Sum-rule bounds on the Van Vleck susceptibility of BH₂⁻

BH₂⁻ lies in the yz plane, with z pointing from B along the bisector of its two equal bonds. It has B–H = 1.28 Å and ∠HBH = 97°. Ĥ is the Coulomb Hamiltonian of 6 electrons (2 more are frozen) in 6 orbitals: 2a₁² 1b₂² 3a₁² of Hartree–Fock (RHF) in aug-cc-pVDZ, and the 3 virtual combinations spanning their coupled response to a magnetic field along x. Its rounded integrals define a finite-basis problem, not the continuum one. Energies are in Eh, with totals counted from E(RHF) = −25.713 Eh. The Fock levels are 2a₁ −0.421, 1b₂ −0.205 (61% on H), 3a₁ −0.032, v₁ 0.245, v₂ 0.549 and v₃ 0.832. Percentages are uncertified weights of orbitals on sets of like atoms and, below, of vectors in excitations i → a of the RHF determinant (only the largest are listed).

ψ is the lowest of 92 ¹A₁ states (in C₂v). An excited state n, at ω above it, has strength s = |⟨n|L_x|ψ⟩|², with the electrons' angular momentum taken about the centre of nuclear charge. Bound ξ_xx = ½Σs/ω in atomic units, from the sums m_k = Σsωᵏ, which are expectation values in ψ, and a sharp floor under ω. Bounds are rounded outwards. Widths are taken from the printed bounds; other table entries, intermediate steps and diagnostics use unrounded values.

L_x takes ψ into 83 excited ¹B₂ states, as 46% 1b₂ → v₂, 25% 2a₁ → v₃ and 15% 3a₁ → v₃. The lowest (98% 3a₁ → v₁) has ω ≥ Δ = 0.127. Both ψ and Δ come from an untimed diagonalization, and are then verified. The sums are m₀ = 2.38518, m₁ = 1.29470, m₂ = 0.855740 and m₃ = 0.644019. Putting every ω at Δ gives Unsöld's ξ_xx ≤ ½m₀/Δ = 1.1926/0.127 ≈ 9.40. The mean is a₁ = m₁/m₀ = 0.54281, so by convexity ξ_xx ≥ 1.1926/0.54281 ≈ 2.19. With the variance b₁² = m₂/m₀ − a₁² ≈ 0.06413, the worst case is a 2×2 matrix with elements a₁, b₁ and a* that has one level at Δ. That needs a* = 0.127 + 0.06413/(0.54281 − 0.127) ≈ 0.2812, so ξ_xx ≤ 1.1926/(0.54281 − 0.06413/0.2812) ≈ 3.79. From m₃ the true element is a₂ ≈ 0.6308, and 1.1926/(0.54281 − 0.06413/0.6308) ≈ 2.70 is a lower bound again. In general the sums through m_2k fix k Lanczos steps, and ξ_xx = ½m₀/(a₁ − b₁²/(a₂ − b₂²/…)). As the derivatives of 1/ω alternate in sign, this is too low when cut off after a_k (Gauss), and too high when closed by the a* that puts a pole at Δ (Radau):
k | a_k | b_k | a* | ξ_xx ≥ | ≤ | width/middle
1 | 0.5428 | 0.2532 | 0.2812 | 2.19 | 3.79 | 54%
2 | 0.6308 | 0.4051 | 0.5965 | 2.70 | 3.29 | 20%
3 | 0.9208 | 0.6129 | 1.285 | 2.97 | 3.23 | 8.4%
4 | 1.401 | 0.3796 | 1.377 | 3.191 | 3.225 | 1.1%
5 | 1.648 | 0.5107 | 1.090 | 3.2186 | 3.2242 | 0.17%
6 | 1.905 | 0.6646 | 0.6688 | 3.2215 | 3.2234 | 0.059%
7 | 1.659 | 0.7435 | 0.6850 | 3.22207 | 3.22279 | 0.022%

The 7 steps take 0.7 ms. At k = 2, Gauss puts the rounded strengths 1.397 at 0.330 and 0.989 at 0.844, and Radau 0.418 at 0.127, 1.694 at 0.558 and 0.273 at 1.085. The uncertified spectrum's main lines are 0.380 at 0.128 (98% 3a₁ → v₁), 1.37 at 0.504 (88% 1b₂ → v₂) and 0.233 at 0.899 (42% 1b₂ 3a₁ → v₁ v₃). Radau's pole at Δ gives 50% of its bound, and the real level 46% of ξ_xx. The upper side has 12% of the unrounded slack.

For comparison, coupled Hartree–Fock with all electrons and all of aug-cc-pVDZ gives ξ_xx = 3.41 (uncertified). Adding the diamagnetic term −¼⟨Σ(y² + z²)⟩ = −10.12131 of all electrons to the last row puts the magnetizability along x, in this space and about this origin, in [−6.900, −6.898].

Changing B–H from 1.28 Å, with new orbitals:
B–H | Δ | m₀ | a₁ | b₁ | ξ_xx at k = 1 | at k = 7
1.10 Å | 0.094 | 1.851 | 0.5778 | 0.311 | [1.60, 3.72] | [2.8019, 2.8044]
1.50 Å | 0.178 | 3.271 | 0.4953 | 0.232 | [3.30, 4.80] | [4.40237, 4.40270]
1.70 Å | 0.202 | 4.215 | 0.4524 | 0.226 | [4.65, 6.46] | [6.05251, 6.05288]
2.00 Å | 0.193 | 5.590 | 0.3927 | 0.189 | [7.11, 9.43] | [8.95499, 8.95559]

So ξ_xx rises at each step from 1.10 Å to 2.00 Å.